What an optimal P, Q and G certificate looks like

Example 1: the radical cation of cyanoacetylene, in 6-31G

C₃HN⁺, the radical cation of cyanoacetylene (SMILES C#CC#N, with its heavy atoms numbered from the left). Its nuclei are fixed at these points, in Å:
C1 0 0 1.841
C2 0 0 0.616
C3 0 0 −0.738
N 0 0 −1.889
H 0 0 2.911
We keep 17 electrons in 34 localized ROHF/6-31G orbitals of the doublet, and freeze 8 core electrons. Filled in Hartree–Fock: 1 = σ(C1–C2), 2 = πx(C1–C2), 3 = σ(C1–H), 4 = σ(C2–C3), 5 = πy(C2–C3–N), 6 = σ(C3–N), 7 = πx(C3–N), 8 = sp(N). Half filled: 9 = πy(C1–C2). Empty: 10 = πx*(C1–C2), 11 = πy*(C1–C2), 12 = σ*(C1–C2), 13 = σ*(C1–H), 14 = σ*(C2–C3), 15 = πy*(C3–N), 16 = πx*(C3–N), 17 = σ*(C3–N). Outer (empty, and beyond the valence shells): 18–21 = s, px, py, pz on C1; 22–25 = s, px, py, pz on C2; 26–29 = s, px, py, pz on C3; 30–33 = s, px, py, pz on N; 34 = s on H.

H is the Hamiltonian in these orbitals, defined by its integrals rounded to doubles, and E₀ is its lowest doublet energy, in this finite basis and not the continuum. Energies are in millihartree, measured from the Hartree–Fock energy, rounded to −168.08866 hartree. Hartree–Fock means the solution that our iterations reach, which need not be the lowest. Bounds are proved, rounding errors included, and other numbers are only computed. The bounds are rounded outwards, and the windows between them come from the printed numbers. A solve can stop short of its optimum, usually by under 0.1 millihartree, so two solves of the same program can differ slightly.

A lower bound L comes from a semidefinite program that writes H − L as a sum of squares, plus terms that vanish at this electron number and spin. The P, Q and G conditions supply the squares O†O in which O is a sum of terms a_p a_q (P), of terms a†_p a†_q (Q), or of terms a†_p a_q and a constant (G). We take the state with S_z = S.

An upper bound comes from a trial state, for which we try two or more choices of orbitals and starting point, suggested by a rough solve of a larger program that also has squares of cubic operators, and keep the most promising. Apart from the bound, we compute the state's second-order perturbation correction, from a random sample of its terms if there are too many to sum.

A selected-CI trial state of about 2 million determinants in localized orbitals gives E₀ ≤ −380.4, and second-order perturbation theory would lower its energy by 3.9. P, Q and G give E₀ ≥ −528.7, so the window between the bounds is 148.3 wide.

Each condition splits into blocks by the spin of O. Orbitals are numbered as above, with their spins. Every term of G has its Hartree–Fock mean subtracted. A block's weight is the sum of its squared coefficients, its rank counts its orthogonal squares that weigh over 1 millihartree, and its slack is the mean of its squares in the trial state. The slacks add up to the window, apart from rounding.
block | rank | weight | slack
same-spin P | 498 | 32000 | 8.41
opposite-spin P | 581 | 42000 | 19.09
same-spin Q | 13 | 130 | 0.78
opposite-spin Q | 34 | 1900 | 11.34
spin-conserving G | 345 | 46000 | 91.19
spin-flip G | 243 | 13000 | 17.40

Let Z be a block's Gram matrix, so that its squares sum to Σ Z_AB A†B over its terms A and B. A term's weight is Z_AA. Completing the square on A splits off Z_AA O†O, with O = Σ_B (Z_AB/Z_AA) B. The bound is tight only if O nearly annihilates the ground state. If Hartree–Fock dominates that state, O is built mostly of terms that annihilate Hartree–Fock, and uses the other terms X to cancel what correlation leaves. If X is nearly orthogonal to the rest of those, its best coefficient is about −Σ_B c_B ⟨X†B⟩/⟨X†X⟩, where the c_B are the coefficients of the terms that annihilate Hartree–Fock. Below, means are in the trial state, in thousandths.

Same-spin P. Here are some of its heaviest terms.
term | orbitals | weight
a30↓ a8↓ | outer s(N) and sp(N) | 500
a34↓ a3↓ | outer s(H) and σ(C1–H) | 350
a34↑ a3↑ | outer s(H) and σ(C1–H) | 330
a12↓ a1↓ | σ*(C1–C2) and σ(C1–C2) | 290
a21↓ a3↓ | outer pz(C1) and σ(C1–H) | 240
a13↓ a3↓ | σ*(C1–H) and σ(C1–H) | 230
a12↑ a1↑ | σ*(C1–C2) and σ(C1–C2) | 220
a14↓ a4↓ | σ*(C2–C3) and σ(C2–C3) | 210

Complete the square on a30↓ a8↓. Its largest terms are these.
term B | orbitals | coefficient | ⟨B†B⟩
a30↓ a8↓ | outer s(N) and sp(N) | 1.00 | 0.37
a33↓ a8↓ | outer pz(N) and sp(N) | −0.36 | 0.68
a29↓ a8↓ | outer pz(C3) and sp(N) | 0.25 | 0.37
a31↓ a7↓ | outer px(N) and πx(C3–N) | 0.19 | 0.33
a32↓ a5↓ | outer py(N) and πy(C2–C3–N) | 0.16 | 0.25
a32↓ a15↓ | outer py(N) and πy*(C3–N) | −0.13 | 0.021
a31↓ a16↓ | outer px(N) and πx*(C3–N) | −0.11 | 0.035
a25↓ a8↓ | outer pz(C2) and sp(N) | 0.10 | 0.52
With only the terms that annihilate Hartree–Fock, ⟨O†O⟩ would be 0.16. With all its terms it is 0.16.

Complete the square on a14↓ a4↓. The largest term of O that doesn't annihilate Hartree–Fock is X = a8↓ a4↓, for sp(N) and σ(C2–C3), with ⟨X†X⟩ = 970. The largest that do are these.
term B | orbitals | coefficient | ⟨B†B⟩ | ⟨X†B⟩
a14↓ a4↓ | σ*(C2–C3) and σ(C2–C3) | 1.00 | 3.7 | 8
a22↓ a4↓ | outer s(C2) and σ(C2–C3) | −0.50 | 0.75 | 1
a26↓ a4↓ | outer s(C3) and σ(C2–C3) | 0.45 | 0.88 | 3
a12↓ a4↓ | σ*(C1–C2) and σ(C2–C3) | 0.26 | 8.4 | −2
a29↓ a4↓ | outer pz(C3) and σ(C2–C3) | 0.23 | 0.82 | −8
These suggest −(1.00·8 − 0.50·1 + 0.45·3 − 0.26·2 − 0.23·8)/970 = −0.007 for the coefficient of X, and the certificate has −0.010.
With only the terms that annihilate Hartree–Fock, ⟨O†O⟩ would be 1.2. With all its terms it is 1.3.

Opposite-spin P. Here are some of its heaviest terms.
term | orbitals | weight
a34↑ a34↓ | outer s(H) | 320
a30↑ a30↓ | outer s(N) | 300
a21↑ a3↓ | outer pz(C1) and σ(C1–H) | 290
a34↑ a3↓ | outer s(H) and σ(C1–H) | 290
a3↑ a34↓ | σ(C1–H) and outer s(H) | 280
a8↑ a30↓ | sp(N) and outer s(N) | 280
a3↑ a21↓ | σ(C1–H) and outer pz(C1) | 280
a30↑ a8↓ | outer s(N) and sp(N) | 270

Complete the square on a34↑ a34↓. The largest term of O that doesn't annihilate Hartree–Fock is X = a3↑ a3↓, for σ(C1–H), with ⟨X†X⟩ = 980. The largest that do are these.
term B | orbitals | coefficient | ⟨B†B⟩ | ⟨X†B⟩
a34↑ a34↓ | outer s(H) | 1.00 | 0.37 | −19
a13↑ a13↓ | σ*(C1–H) | 0.35 | 5.9 | −75
a13↑ a21↓ | σ*(C1–H) and outer pz(C1) | 0.22 | 0.060 | 6
a21↑ a21↓ | outer pz(C1) | 0.22 | 0.072 | −7
a21↑ a13↓ | outer pz(C1) and σ*(C1–H) | 0.20 | 0.068 | 7
These suggest −(−1.00·19 − 0.35·75 + 0.22·6 − 0.22·7 + 0.20·7)/980 = 0.045 for the coefficient of X, and the certificate has 0.057.
With only the terms that annihilate Hartree–Fock, ⟨O†O⟩ would be 2.1. With all its terms it is 0.22.

Complete the square on a21↑ a3↓. The largest term of O that doesn't annihilate Hartree–Fock is X = a3↑ a3↓, for σ(C1–H), with ⟨X†X⟩ = 980. The largest that do are these.
term B | orbitals | coefficient | ⟨B†B⟩ | ⟨X†B⟩
a21↑ a3↓ | outer pz(C1) and σ(C1–H) | 1.00 | 0.46 | −2
a34↑ a3↓ | outer s(H) and σ(C1–H) | 0.57 | 0.29 | 5
a3↑ a13↓ | σ(C1–H) and σ*(C1–H) | 0.44 | 3.2 | −23
a13↑ a3↓ | σ*(C1–H) and σ(C1–H) | 0.42 | 2.4 | −1
a3↑ a34↓ | σ(C1–H) and outer s(H) | 0.32 | 0.27 | 4
a21↑ a13↓ | outer pz(C1) and σ*(C1–H) | −0.28 | 0.068 | 7
a34↑ a13↓ | outer s(H) and σ*(C1–H) | −0.27 | 0.11 | −10
a13↑ a34↓ | σ*(C1–H) and outer s(H) | −0.26 | 0.12 | −10
These suggest −(−1.00·2 + 0.57·5 − 0.44·23 − 0.42·1 + 0.32·4 − 0.28·7 + 0.27·10 + 0.26·10)/980 = 0.005 for the coefficient of X, and the certificate has −0.011.
With only the terms that annihilate Hartree–Fock, ⟨O†O⟩ would be 0.39. With all its terms it is 0.24.

Same-spin Q. Here are some of its heaviest terms.
term | orbitals | weight
a†17↑ a†6↑ | σ*(C3–N) and σ(C3–N) | 13
a†14↑ a†4↑ | σ*(C2–C3) and σ(C2–C3) | 11

Complete the square on a†17↑ a†6↑. The largest term of O that doesn't annihilate Hartree–Fock is X = a†28↑ a†15↑, for outer py(C3) and πy*(C3–N), with ⟨X†X⟩ = 947. The largest that do are these.
term B | orbitals | coefficient | ⟨B†B⟩ | ⟨X†B⟩
a†17↑ a†6↑ | σ*(C3–N) and σ(C3–N) | 1.00 | 3.2 | 0
a†16↑ a†7↑ | πx*(C3–N) and πx(C3–N) | 0.80 | 10.9 | 0
a†15↑ a†5↑ | πy*(C3–N) and πy(C2–C3–N) | 0.79 | 11.6 | −19
a†14↑ a†4↑ | σ*(C2–C3) and σ(C2–C3) | −0.62 | 5.9 | 0
a†17↑ a†4↑ | σ*(C3–N) and σ(C2–C3) | 0.36 | 13.6 | 0
a†14↑ a†6↑ | σ*(C2–C3) and σ(C3–N) | −0.30 | 8.8 | 0
a†6↑ a†4↑ | σ(C3–N) and σ(C2–C3) | −0.24 | 0.21 | 1
These suggest −(−0.79·19 − 0.24·1)/947 = 0.016 for the coefficient of X, and the certificate has 0.023.
With only the terms that annihilate Hartree–Fock, ⟨O†O⟩ would be 13.3. With all its terms it is 12.7.

Opposite-spin Q. Here are some of its heaviest terms.
term | orbitals | weight
a†8↑ a†8↓ | sp(N) | 320
a†3↑ a†3↓ | σ(C1–H) | 230
a†4↑ a†4↓ | σ(C2–C3) | 170
a†6↑ a†6↓ | σ(C3–N) | 170
a†1↑ a†1↓ | σ(C1–C2) | 140
a†8↑ a†6↓ | sp(N) and σ(C3–N) | 53
a†8↑ a†7↓ | sp(N) and πx(C3–N) | 43
a†6↑ a†8↓ | σ(C3–N) and sp(N) | 41

Complete the square on a†8↑ a†8↓. The largest term of O that doesn't annihilate Hartree–Fock is X = a†15↑ a†15↓, for πy*(C3–N), with ⟨X†X⟩ = 938. The largest that do are these.
term B | orbitals | coefficient | ⟨B†B⟩ | ⟨X†B⟩
a†8↑ a†8↓ | sp(N) | 1.00 | 9.3 | −51
a†6↑ a†8↓ | σ(C3–N) and sp(N) | 0.25 | 0.71 | −3
a†8↑ a†6↓ | sp(N) and σ(C3–N) | 0.23 | 0.84 | −5
a†6↑ a†6↓ | σ(C3–N) | 0.15 | 2.4 | −10
a†7↑ a†7↓ | πx(C3–N) | 0.14 | 20.7 | −11
These suggest −(−1.00·51 − 0.25·3 − 0.23·5 − 0.15·10 − 0.14·11)/938 = 0.060 for the coefficient of X, and the certificate has 0.128.
With only the terms that annihilate Hartree–Fock, ⟨O†O⟩ would be 15.9. With all its terms it is 6.6.

Spin-conserving G. Here are some of its heaviest terms.
term | orbitals | weight
a†1↓ a12↓ | σ*(C1–C2) → σ(C1–C2) | 500
a†8↓ a30↓ | outer s(N) → sp(N) | 480
a†8↑ a30↑ | outer s(N) → sp(N) | 470
a†6↓ a17↓ | σ*(C3–N) → σ(C3–N) | 470
a†6↑ a17↑ | σ*(C3–N) → σ(C3–N) | 440
a†4↓ a14↓ | σ*(C2–C3) → σ(C2–C3) | 430
a†1↑ a12↑ | σ*(C1–C2) → σ(C1–C2) | 430
a†4↑ a14↑ | σ*(C2–C3) → σ(C2–C3) | 420

Complete the square on a†1↓ a12↓. The largest term of O that doesn't annihilate Hartree–Fock is X = a†10↑ a2↑, for πx(C1–C2) → πx*(C1–C2), with ⟨X†X⟩ = 951. The largest that do are these.
term B | orbitals | coefficient | ⟨B†B⟩ | ⟨X†B⟩
a†1↓ a12↓ | σ*(C1–C2) → σ(C1–C2) | 1.00 | 6.6 | −41
a†1↑ a12↑ | σ*(C1–C2) → σ(C1–C2) | 0.66 | 5.7 | −21
a†1↓ a22↓ | outer s(C2) → σ(C1–C2) | 0.29 | 0.55 | 1
a†2↓ a10↓ | πx*(C1–C2) → πx(C1–C2) | 0.25 | 34.7 | −134
a†1↓ a18↓ | outer s(C1) → σ(C1–C2) | −0.25 | 0.45 | 0
a†2↑ a10↑ | πx*(C1–C2) → πx(C1–C2) | 0.23 | 30.7 | 0
a†9↓ a11↓ | πy*(C1–C2) → πy(C1–C2) | 0.23 | 10.7 | −6
a†9↑ a11↑ | πy*(C1–C2) → πy(C1–C2) | 0.22 | 20.8 | −58
These suggest −(−1.00·41 − 0.66·21 + 0.29·1 − 0.25·134 − 0.23·6 − 0.22·58)/951 = 0.107 for the coefficient of X, and the certificate has 0.139.
With only the terms that annihilate Hartree–Fock, ⟨O†O⟩ would be 61.8. With all its terms it is 3.9.

Complete the square on a†4↑ a14↑. The largest term of O that doesn't annihilate Hartree–Fock is X = a†14↓ a4↓, for σ(C2–C3) → σ*(C2–C3), with ⟨X†X⟩ = 982. The largest that do are these.
term B | orbitals | coefficient | ⟨B†B⟩ | ⟨X†B⟩
a†4↑ a14↑ | σ*(C2–C3) → σ(C2–C3) | 1.00 | 8.7 | −55
a†4↓ a14↓ | σ*(C2–C3) → σ(C2–C3) | 0.77 | 8.2 | 0
a†4↑ a22↑ | outer s(C2) → σ(C2–C3) | −0.26 | 0.62 | 3
a†4↑ a26↑ | outer s(C3) → σ(C2–C3) | 0.23 | 0.59 | −2
a†12↑ a12↑ | σ*(C1–C2) | 0.22 | 9.1 | 0
These suggest −(−1.00·55 − 0.26·3 − 0.23·2)/982 = 0.057 for the coefficient of X, and the certificate has 0.121.
With only the terms that annihilate Hartree–Fock, ⟨O†O⟩ would be 49.6. With all its terms it is 7.3.

Spin-flip G. Here are some of its heaviest terms.
term | orbitals | weight
a†3↓ a21↑ | outer pz(C1) → σ(C1–H) | 240
a†3↑ a21↓ | outer pz(C1) → σ(C1–H) | 230
a†3↓ a34↑ | outer s(H) → σ(C1–H) | 220
a†3↑ a34↓ | outer s(H) → σ(C1–H) | 210
a†3↓ a13↑ | σ*(C1–H) → σ(C1–H) | 180
a†3↑ a13↓ | σ*(C1–H) → σ(C1–H) | 170
a†1↓ a12↑ | σ*(C1–C2) → σ(C1–C2) | 130
a†6↓ a17↑ | σ*(C3–N) → σ(C3–N) | 130

Complete the square on a†3↓ a21↑. The largest term of O that doesn't annihilate Hartree–Fock is X = a†13↓ a3↑, for σ(C1–H) → σ*(C1–H), with ⟨X†X⟩ = 983. The largest that do are these.
term B | orbitals | coefficient | ⟨B†B⟩ | ⟨X†B⟩
a†3↓ a21↑ | outer pz(C1) → σ(C1–H) | 1.00 | 0.20 | −7
a†3↓ a34↑ | outer s(H) → σ(C1–H) | 0.67 | 0.64 | 10
a†3↓ a13↑ | σ*(C1–H) → σ(C1–H) | 0.36 | 7.5 | 75
a†3↓ a22↑ | outer s(C2) → σ(C1–H) | 0.23 | 0.050 | 2
a†13↓ a21↑ | outer pz(C1) → σ*(C1–H) | −0.14 | 0.59 | −3
a†3↓ a18↑ | outer s(C1) → σ(C1–H) | 0.13 | 0.43 | −5
a†34↓ a21↑ | outer pz(C1) → outer s(H) | −0.10 | 0.63 | 0
These suggest −(−1.00·7 + 0.67·10 + 0.36·75 + 0.23·2 + 0.14·3 − 0.13·5)/983 = −0.027 for the coefficient of X, and the certificate has −0.030.
With only the terms that annihilate Hartree–Fock, ⟨O†O⟩ would be 1.8. With all its terms it is 0.17.

Complete the square on a†3↑ a34↓. The largest term of O that doesn't annihilate Hartree–Fock is X = a†13↑ a3↓, for σ(C1–H) → σ*(C1–H), with ⟨X†X⟩ = 983. The largest that do are these.
term B | orbitals | coefficient | ⟨B†B⟩ | ⟨X†B⟩
a†3↑ a34↓ | outer s(H) → σ(C1–H) | 1.00 | 0.65 | 10
a†3↑ a21↓ | outer pz(C1) → σ(C1–H) | 0.65 | 0.19 | −6
a†3↑ a13↓ | σ*(C1–H) → σ(C1–H) | 0.53 | 6.7 | 75
a†13↑ a21↓ | outer pz(C1) → σ*(C1–H) | −0.15 | 0.57 | −1
a†3↑ a22↓ | outer s(C2) → σ(C1–H) | 0.15 | 0.049 | 2
These suggest −(1.00·10 − 0.65·6 + 0.53·75 + 0.15·1 + 0.15·2)/983 = −0.047 for the coefficient of X, and the certificate has −0.053.
With only the terms that annihilate Hartree–Fock, ⟨O†O⟩ would be 3.3. With all its terms it is 0.24.

Example 2: H₂B···H···C≡CH with H1 1.86 Å from B and 1.09 Å from C5 (doublet), in 6-31G

The definitions and methods carry over from above, with every symbol now referring to this example.

The reacting complex H₂B···H···C≡CH, with H1 1.86 Å from B and 1.09 Å from C5, in a straight line. Its nuclei are fixed at these points, in Å:
H1 0 0 −0.447
B 0 0 −2.307
H3 0 1.008 −2.889
H4 0 −1.008 −2.889
C5 0 0 0.643
C6 0 0 1.837
H7 0 0 2.886
We keep 15 electrons in 32 localized ROHF/6-31G orbitals of the doublet, and freeze 6 core electrons. Filled in Hartree–Fock: 1 = σ(H1–C5), 2 = σ(B–H3), 3 = σ(B–H4), 4 = σ(C5–C6), 5 = πx(C5–C6), 6 = πy(C5–C6), 7 = σ(C6–H7). Half filled: 8 = sp(B). Empty: 9 = σ*(H1–C5), 10 = px(B), 11 = σ*(B–H3), 12 = σ*(B–H4), 13 = σ*(C5–C6), 14 = πx*(C5–C6), 15 = πy*(C5–C6), 16 = σ*(C6–H7). Outer (empty, and beyond the valence shells): 17 = s on H1; 18–21 = s, px, py, pz on B; 22 = s on H3; 23 = s on H4; 24–27 = s, px, py, pz on C5; 28–31 = s, px, py, pz on C6; 32 = s on H7.

Energies are in millihartree, measured from the Hartree–Fock energy, rounded to −102.51200 hartree.

A selected-CI trial state of about 1 million determinants in localized orbitals gives E₀ ≤ −260.1, and second-order perturbation theory would lower its energy by 1.4. P, Q and G give E₀ ≥ −325.3, so the window between the bounds is 65.2 wide.

block | rank | weight | slack
same-spin P | 458 | 25000 | 5.05
opposite-spin P | 526 | 34000 | 9.65
same-spin Q | 0 | under 1 | 0.00
opposite-spin Q | 14 | 1400 | 4.19
spin-conserving G | 265 | 36000 | 37.43
spin-flip G | 180 | 11000 | 8.73

Same-spin P. Here are some of its heaviest terms.
term | orbitals | weight
a22↑ a2↑ | outer s(H3) and σ(B–H3) | 390
a22↓ a2↓ | outer s(H3) and σ(B–H3) | 370
a17↓ a1↓ | outer s(H1) and σ(H1–C5) | 290
a32↓ a7↓ | outer s(H7) and σ(C6–H7) | 290
a32↑ a7↑ | outer s(H7) and σ(C6–H7) | 280
a13↓ a4↓ | σ*(C5–C6) and σ(C5–C6) | 260
a13↑ a4↑ | σ*(C5–C6) and σ(C5–C6) | 250
a11↓ a2↓ | σ*(B–H3) and σ(B–H3) | 250

Complete the square on a22↑ a2↑. Its largest terms are these.
term B | orbitals | coefficient | ⟨B†B⟩
a22↑ a2↑ | outer s(H3) and σ(B–H3) | 1.00 | 0.20
a11↑ a2↑ | σ*(B–H3) and σ(B–H3) | 0.44 | 2.0
a22↑ a8↑ | outer s(H3) and sp(B) | −0.26 | 1.2
a22↑ a11↑ | outer s(H3) and σ*(B–H3) | −0.11 | 0.013
a22↑ a3↑ | outer s(H3) and σ(B–H4) | −0.10 | 1.4
a11↑ a8↑ | σ*(B–H3) and sp(B) | −0.10 | 7.6
a17↑ a2↑ | outer s(H1) and σ(B–H3) | −0.07 | 1.7
a22↑ a20↑ | outer s(H3) and outer py(B) | −0.05 | 0.013
With only the terms that annihilate Hartree–Fock, ⟨O†O⟩ would be 0.08. With all its terms it is 0.09.

Complete the square on a32↑ a7↑. Its largest terms are these.
term B | orbitals | coefficient | ⟨B†B⟩
a32↑ a7↑ | outer s(H7) and σ(C6–H7) | 1.00 | 0.058
a16↑ a7↑ | σ*(C6–H7) and σ(C6–H7) | 0.48 | 2.0
a28↑ a7↑ | outer s(C6) and σ(C6–H7) | −0.32 | 0.95
a31↑ a7↑ | outer pz(C6) and σ(C6–H7) | 0.17 | 0.40
a13↑ a7↑ | σ*(C5–C6) and σ(C6–H7) | 0.16 | 8.1
a32↑ a13↑ | outer s(H7) and σ*(C5–C6) | 0.10 | 0.015
With only the terms that annihilate Hartree–Fock, ⟨O†O⟩ would be 0.17. With all its terms it is 0.17.

Opposite-spin P. Here are some of its heaviest terms.
term | orbitals | weight
a3↑ a23↓ | σ(B–H4) and outer s(H4) | 330
a32↑ a32↓ | outer s(H7) | 320
a22↑ a22↓ | outer s(H3) | 310
a23↑ a3↓ | outer s(H4) and σ(B–H4) | 300
a7↑ a31↓ | σ(C6–H7) and outer pz(C6) | 270
a31↑ a7↓ | outer pz(C6) and σ(C6–H7) | 260
a7↑ a32↓ | σ(C6–H7) and outer s(H7) | 260
a32↑ a7↓ | outer s(H7) and σ(C6–H7) | 250

Complete the square on a3↑ a23↓. The largest term of O that doesn't annihilate Hartree–Fock is X = a3↑ a3↓, for σ(B–H4), with ⟨X†X⟩ = 980. The largest that do are these.
term B | orbitals | coefficient | ⟨B†B⟩ | ⟨X†B⟩
a3↑ a23↓ | σ(B–H4) and outer s(H4) | 1.00 | 0.34 | 1
a3↑ a12↓ | σ(B–H4) and σ*(B–H4) | 0.48 | 2.0 | −6
a12↑ a23↓ | σ*(B–H4) and outer s(H4) | −0.33 | 0.033 | −4
a23↑ a3↓ | outer s(H4) and σ(B–H4) | −0.28 | 0.32 | −5
a12↑ a12↓ | σ*(B–H4) | −0.28 | 6.4 | −75
These suggest −(1.00·1 − 0.48·6 + 0.33·4 + 0.28·5 + 0.28·75)/980 = −0.022 for the coefficient of X, and the certificate has −0.034.
With only the terms that annihilate Hartree–Fock, ⟨O†O⟩ would be 1.1. With all its terms it is 0.07.

Complete the square on a32↑ a32↓. The largest term of O that doesn't annihilate Hartree–Fock is X = a7↑ a7↓, for σ(C6–H7), with ⟨X†X⟩ = 981. The largest that do are these.
term B | orbitals | coefficient | ⟨B†B⟩ | ⟨X†B⟩
a32↑ a32↓ | outer s(H7) | 1.00 | 0.65 | −25
a16↑ a16↓ | σ*(C6–H7) | 0.35 | 6.2 | −76
a16↑ a7↓ | σ*(C6–H7) and σ(C6–H7) | −0.21 | 3.4 | −9
a7↑ a16↓ | σ(C6–H7) and σ*(C6–H7) | −0.20 | 3.4 | −8
a7↑ a31↓ | σ(C6–H7) and outer pz(C6) | −0.18 | 0.59 | −3
a31↑ a7↓ | outer pz(C6) and σ(C6–H7) | −0.18 | 0.61 | −3
a31↑ a31↓ | outer pz(C6) | 0.18 | 0.093 | −7
a32↑ a7↓ | outer s(H7) and σ(C6–H7) | −0.18 | 0.45 | 6
These suggest −(−1.00·25 − 0.35·76 + 0.21·9 + 0.20·8 + 0.18·3 + 0.18·3 − 0.18·7 − 0.18·6)/981 = 0.050 for the coefficient of X, and the certificate has 0.064.
With only the terms that annihilate Hartree–Fock, ⟨O†O⟩ would be 2.7. With all its terms it is 0.25.

Opposite-spin Q. Here are some of its heaviest terms.
term | orbitals | weight
a†7↑ a†7↓ | σ(C6–H7) | 240
a†3↑ a†3↓ | σ(B–H4) | 240
a†1↑ a†1↓ | σ(H1–C5) | 200
a†4↑ a†4↓ | σ(C5–C6) | 140
a†6↑ a†6↓ | πy(C5–C6) | 50
a†5↑ a†5↓ | πx(C5–C6) | 49
a†4↑ a†5↓ | σ(C5–C6) and πx(C5–C6) | 22
a†6↑ a†4↓ | πy(C5–C6) and σ(C5–C6) | 20

Complete the square on a†7↑ a†7↓. The largest term of O that doesn't annihilate Hartree–Fock is X = a†16↑ a†16↓, for σ*(C6–H7), with ⟨X†X⟩ = 985. The largest that do are these.
term B | orbitals | coefficient | ⟨B†B⟩ | ⟨X†B⟩
a†7↑ a†7↓ | σ(C6–H7) | 1.00 | 8.4 | −76
a†7↑ a†4↓ | σ(C6–H7) and σ(C5–C6) | 0.19 | 0.57 | 3
a†4↑ a†7↓ | σ(C5–C6) and σ(C6–H7) | 0.18 | 0.56 | 3
a†4↑ a†4↓ | σ(C5–C6) | 0.15 | 2.6 | −5
a†6↑ a†6↓ | πy(C5–C6) | 0.12 | 20.8 | −7
a†5↑ a†5↓ | πx(C5–C6) | 0.12 | 20.8 | −7
These suggest −(−1.00·76 + 0.19·3 + 0.18·3 − 0.15·5 − 0.12·7 − 0.12·7)/985 = 0.078 for the coefficient of X, and the certificate has 0.092.
With only the terms that annihilate Hartree–Fock, ⟨O†O⟩ would be 12.2. With all its terms it is 3.9.

Spin-conserving G. Here are some of its heaviest terms.
term | orbitals | weight
a†4↓ a13↓ | σ*(C5–C6) → σ(C5–C6) | 460
a†4↑ a13↑ | σ*(C5–C6) → σ(C5–C6) | 450
a†2↓ a22↓ | outer s(H3) → σ(B–H3) | 380
a†1↓ a9↓ | σ*(H1–C5) → σ(H1–C5) | 370
a†7↓ a32↓ | outer s(H7) → σ(C6–H7) | 360
a†7↑ a32↑ | outer s(H7) → σ(C6–H7) | 350
a†1↓ a17↓ | outer s(H1) → σ(H1–C5) | 340
a†7↓ a16↓ | σ*(C6–H7) → σ(C6–H7) | 340

Complete the square on a†4↓ a13↓. The largest term of O that doesn't annihilate Hartree–Fock is X = a†15↑ a6↑, for πy(C5–C6) → πy*(C5–C6), with ⟨X†X⟩ = 955. The largest that do are these.
term B | orbitals | coefficient | ⟨B†B⟩ | ⟨X†B⟩
a†4↓ a13↓ | σ*(C5–C6) → σ(C5–C6) | 1.00 | 5.8 | −38
a†4↑ a13↑ | σ*(C5–C6) → σ(C5–C6) | 0.70 | 5.8 | −18
a†5↓ a14↓ | πx*(C5–C6) → πx(C5–C6) | 0.30 | 30.9 | −80
a†6↓ a15↓ | πy*(C5–C6) → πy(C5–C6) | 0.30 | 30.9 | −130
a†4↓ a24↓ | outer s(C5) → σ(C5–C6) | −0.28 | 0.62 | −1
a†4↓ a28↓ | outer s(C6) → σ(C5–C6) | 0.27 | 0.62 | 1
a†6↑ a15↑ | πy*(C5–C6) → πy(C5–C6) | 0.25 | 31.2 | 0
These suggest −(−1.00·38 − 0.70·18 − 0.30·80 − 0.30·130 + 0.28·1 + 0.27·1)/955 = 0.118 for the coefficient of X, and the certificate has 0.144.
With only the terms that annihilate Hartree–Fock, ⟨O†O⟩ would be 89.2. With all its terms it is 2.4.

Complete the square on a†7↑ a32↑. The largest term of O that doesn't annihilate Hartree–Fock is X = a†32↓ a7↓, for σ(C6–H7) → outer s(H7), with ⟨X†X⟩ = 986. The largest that do are these.
term B | orbitals | coefficient | ⟨B†B⟩ | ⟨X†B⟩
a†7↑ a32↑ | outer s(H7) → σ(C6–H7) | 1.00 | 1.3 | −25
a†7↓ a32↓ | outer s(H7) → σ(C6–H7) | 0.45 | 1.3 | 0
a†7↑ a16↑ | σ*(C6–H7) → σ(C6–H7) | 0.30 | 8.5 | −6
a†7↓ a31↓ | outer pz(C6) → σ(C6–H7) | −0.27 | 0.42 | 0
a†7↓ a7↓ | σ(C6–H7) | −0.19 | 13.7 | −6
a†16↑ a16↑ | σ*(C6–H7) | −0.15 | 10.6 | 0
a†7↑ a7↑ | σ(C6–H7) | −0.14 | 13.7 | 0
These suggest −(−1.00·25 − 0.30·6 + 0.19·6)/986 = 0.026 for the coefficient of X, and the certificate has 0.035.
With only the terms that annihilate Hartree–Fock, ⟨O†O⟩ would be 4.0. With all its terms it is 0.59.

Spin-flip G. Here are some of its heaviest terms.
term | orbitals | weight
a†3↑ a23↓ | outer s(H4) → σ(B–H4) | 230
a†7↑ a31↓ | outer pz(C6) → σ(C6–H7) | 220
a†3↓ a23↑ | outer s(H4) → σ(B–H4) | 220
a†7↓ a31↑ | outer pz(C6) → σ(C6–H7) | 200
a†7↑ a32↓ | outer s(H7) → σ(C6–H7) | 200
a†7↓ a32↑ | outer s(H7) → σ(C6–H7) | 190
a†7↑ a16↓ | σ*(C6–H7) → σ(C6–H7) | 190
a†1↑ a17↓ | outer s(H1) → σ(H1–C5) | 190

Complete the square on a†3↑ a23↓. The largest term of O that doesn't annihilate Hartree–Fock is X = a†12↑ a3↓, for σ(B–H4) → σ*(B–H4), with ⟨X†X⟩ = 982. The largest that do are these.
term B | orbitals | coefficient | ⟨B†B⟩ | ⟨X†B⟩
a†3↑ a23↓ | outer s(H4) → σ(B–H4) | 1.00 | 1.1 | 4
a†3↑ a12↓ | σ*(B–H4) → σ(B–H4) | 0.42 | 6.0 | 75
a†8↑ a23↓ | outer s(H4) → sp(B) | −0.29 | 0.22 | −2
a†23↑ a23↓ | outer s(H4) | −0.18 | 0.60 | 0
a†8↑ a12↓ | σ*(B–H4) → sp(B) | −0.15 | 1.3 | −20
a†3↑ a3↓ | σ(B–H4) | 0.12 | 3.1 | −10
a†2↑ a23↓ | outer s(H4) → σ(B–H3) | −0.11 | 0.089 | −1
These suggest −(1.00·4 + 0.42·75 + 0.29·2 + 0.15·20 − 0.12·10 + 0.11·1)/982 = −0.039 for the coefficient of X, and the certificate has −0.040.
With only the terms that annihilate Hartree–Fock, ⟨O†O⟩ would be 2.7. With all its terms it is 0.07.

Complete the square on a†7↑ a32↓. The largest term of O that doesn't annihilate Hartree–Fock is X = a†16↑ a7↓, for σ(C6–H7) → σ*(C6–H7), with ⟨X†X⟩ = 983. The largest that do are these.
term B | orbitals | coefficient | ⟨B†B⟩ | ⟨X†B⟩
a†7↑ a32↓ | outer s(H7) → σ(C6–H7) | 1.00 | 0.90 | 6
a†7↑ a31↓ | outer pz(C6) → σ(C6–H7) | 0.70 | 0.21 | −5
a†7↑ a16↓ | σ*(C6–H7) → σ(C6–H7) | 0.59 | 7.2 | 76
a†7↑ a28↓ | outer s(C6) → σ(C6–H7) | −0.20 | 0.45 | −4
a†7↑ a24↓ | outer s(C5) → σ(C6–H7) | 0.19 | 0.069 | 3
These suggest −(1.00·6 − 0.70·5 + 0.59·76 + 0.20·4 + 0.19·3)/983 = −0.050 for the coefficient of X, and the certificate has −0.057.
With only the terms that annihilate Hartree–Fock, ⟨O†O⟩ would be 4.1. With all its terms it is 0.22.